14 strictly correlated electrons in a harmonic dot

In the continuous plane, 14 electrons have the angle-averaged density ρ of oscillator orbitals of unit length, with four internal states. By radial nodes and angular momentum, the occupations are 4 in (0, 0), 8 in (0, 1) and 2 in (1, 0). Pairs at distance d repel with w = 1/d. V is the least mean repulsion of any plan, a joint distribution of the 14 positions with density ρ.

Bounds on V are rounded outwards (lower ones down, upper ones up), and percentages come from the printed numbers unless stated otherwise.

A first bound uses only ∫r²ρ = 4·1 + 8·2 + 2·3 = 26. As Σ_{i<j} d² = 14Σ|r_i|² − |Σr_i|², the mean d² of the 91 pairs is at most (2/13)·26 = 4, and since w is falling and convex in d², V is at least 91 times w at that d²: V ≥ 45.5.

Upper bounds. The mean number N(r) within r is 1, 2, … at r = 0.414, 0.593, 0.737, 0.863, 0.981, 1.09, 1.20, 1.31, 1.43, 1.56, 1.70, 1.87, 2.12. Cut ρ into 2800 thin annuli of equal weight, deal them into 200 equally likely configurations, optimize each one's angles and rotate it at random. Placing electrons at N(r) = t, 1 + t, 2 + t, … for 0 < t < 1 gives V ≤ 60.456, the zigzag t, 2 − t, 2 + t, 4 − t, 4 + t, … gives 60.347, and annealing the deal gives 60.301 (11 s).

Lower bounds. Suppose w ≥ g = u(r) + u(r′) + Σ_{l≤L} K_l(r, r′) cos lθ at all radii and mutual angles θ, where each kernel K_l is positive semidefinite. Summed over all pairs and self-pairs, its term is a sum of squared multipole moments, which average at least those of ρ (zero for l > 0). So V ≥ 13∫ρu + ½∬ρρK₀ − ½Σ∫ρK_l(r, r). A semidefinite program finds g in 20 radial splines, and interval arithmetic checks it everywhere, lowering it slightly where needed. Gaps to the best plan are relative to its repulsion:
L | unknowns | V ≥ | gap | time | g at r = r′ = 1.2
0 | 210 | 41.593 | 31% | 6 s | 0.417
1 | 420 | 53.193 | 12% | 7 s | 0.587 + 0.255 cos θ
2 | 630 | 57.485 | 4.7% | 7 s | 0.687 + 0.395 cos θ + 0.125 cos 2θ
3 | 840 | 59.233 | 1.8% | 8 s | 0.754 + 0.497 cos θ + 0.206 cos 2θ + 0.069 cos 3θ
4 | 1050 | 59.932 | 0.61% | 12 s | 0.797 + 0.564 cos θ + 0.258 cos 2θ + 0.110 cos 3θ + 0.036 cos 4θ
6 | 1470 | 60.244 | 0.095% | 20 s | 0.842 + 0.637 cos θ + 0.319 cos 2θ + 0.158 cos 3θ + 0.072 cos 4θ + 0.028 cos 5θ + 0.007 cos 6θ
8 | 1890 | 60.247 | 0.090% | 27 s | 0.845 + 0.641 cos θ + 0.322 cos 2θ + 0.162 cos 3θ + 0.075 cos 4θ + 0.030 cos 5θ + 0.008 cos 6θ + 0.001 cos 7θ
Terms of g under 0.0005 in size are left out.

So 60.247 ≤ V ≤ 60.301. What follows is uncertified. In the best plan, multipole fluctuations account for 6% of the unrounded gap (l = 0), 7% (l = 1), 8% (l = 2), 6% (l = 3), 4% (l = 4) and 4% (l = 5). The rest is any other l, w − g on the plan's pairs, and discretization.

The bound's derivative approximates the Kantorovich potential v = δV/δρ; a trap −v would balance the repulsion. The last three columns are averages over the best plan, for an electron at r and for the count within r:
r | N(r) | ρ | v − v(2.6) | r² × outward force | distance to nearest neighbour | count's variance
0.18 | 0.19 | 1.9 | 7.49 | 0.03 | 0.74 | 0.2
0.32 | 0.60 | 1.8 | 7.33 | 0.17 | 0.73 | 0.2
0.6 | 2.04 | 1.7 | 6.72 | 0.99 | 0.74 | 0.7
0.79 | 3.41 | 1.6 | 6.14 | 2.09 | 0.80 | 0.3
0.97 | 4.91 | 1.4 | 5.48 | 3.66 | 0.83 | 0.9
1.1 | 6.07 | 1.3 | 4.96 | 5.01 | 0.83 | 0.8
1.3 | 7.87 | 1.1 | 4.11 | 7.35 | 0.88 | 1.0
1.4 | 8.74 | 0.97 | 3.68 | 8.30 | 0.90 | 1.0
1.6 | 10.32 | 0.72 | 2.86 | 9.94 | 0.99 | 0.8
1.9 | 12.13 | 0.40 | 1.79 | 11.78 | 1.1 | 0.9
2.3 | 13.43 | 0.13 | 0.654 | 12.79 | 1.3 | 0.8
2.6 | 13.82 | 0.046 | 0 | 13.15 | 1.6 | 0.2

How closely the rounded series for g follow w at r = r′ = 1.2 (rounded and not yet lowered, they can slightly exceed it):
θ | w | L = 1 | L = 2 | L = 4 | L = 8
15° | 3.192 | 0.833 | 1.177 | 1.661 | 1.903
30° | 1.610 | 0.808 | 1.092 | 1.396 | 1.489
45° | 1.089 | 0.767 | 0.966 | 1.082 | 1.088
60° | 0.833 | 0.715 | 0.822 | 0.822 | 0.829
75° | 0.684 | 0.653 | 0.681 | 0.660 | 0.683
90° | 0.589 | 0.587 | 0.562 | 0.575 | 0.590
105° | 0.525 | 0.521 | 0.477 | 0.523 | 0.524
120° | 0.481 | 0.460 | 0.427 | 0.478 | 0.481
150° | 0.431 | 0.366 | 0.407 | 0.420 | 0.432
180° | 0.417 | 0.332 | 0.417 | 0.417 | 0.416

Each program's dual is a relaxed pair distribution. In any plan 14 + 2⟨Σ_{i<j} cos lθ⟩ is a mean square, but these distributions need to keep it nonnegative only for l ≤ L:
l | L = 1 | L = 2 | L = 4 | L = 8 | plan
1 | 0.2 | 0.1 | 0.4 | 0.3 | 0.4
2 | −161 | 1.3 | 0.7 | 1.3 | 0.9
3 | 51 | −150 | 0.8 | 0.6 | 0.6
4 | 176 | 63 | 8 | 5 | 3
5 | −43 | 29 | −93 | 9 | 8
6 | −126 | 146 | 79 | 5 | 7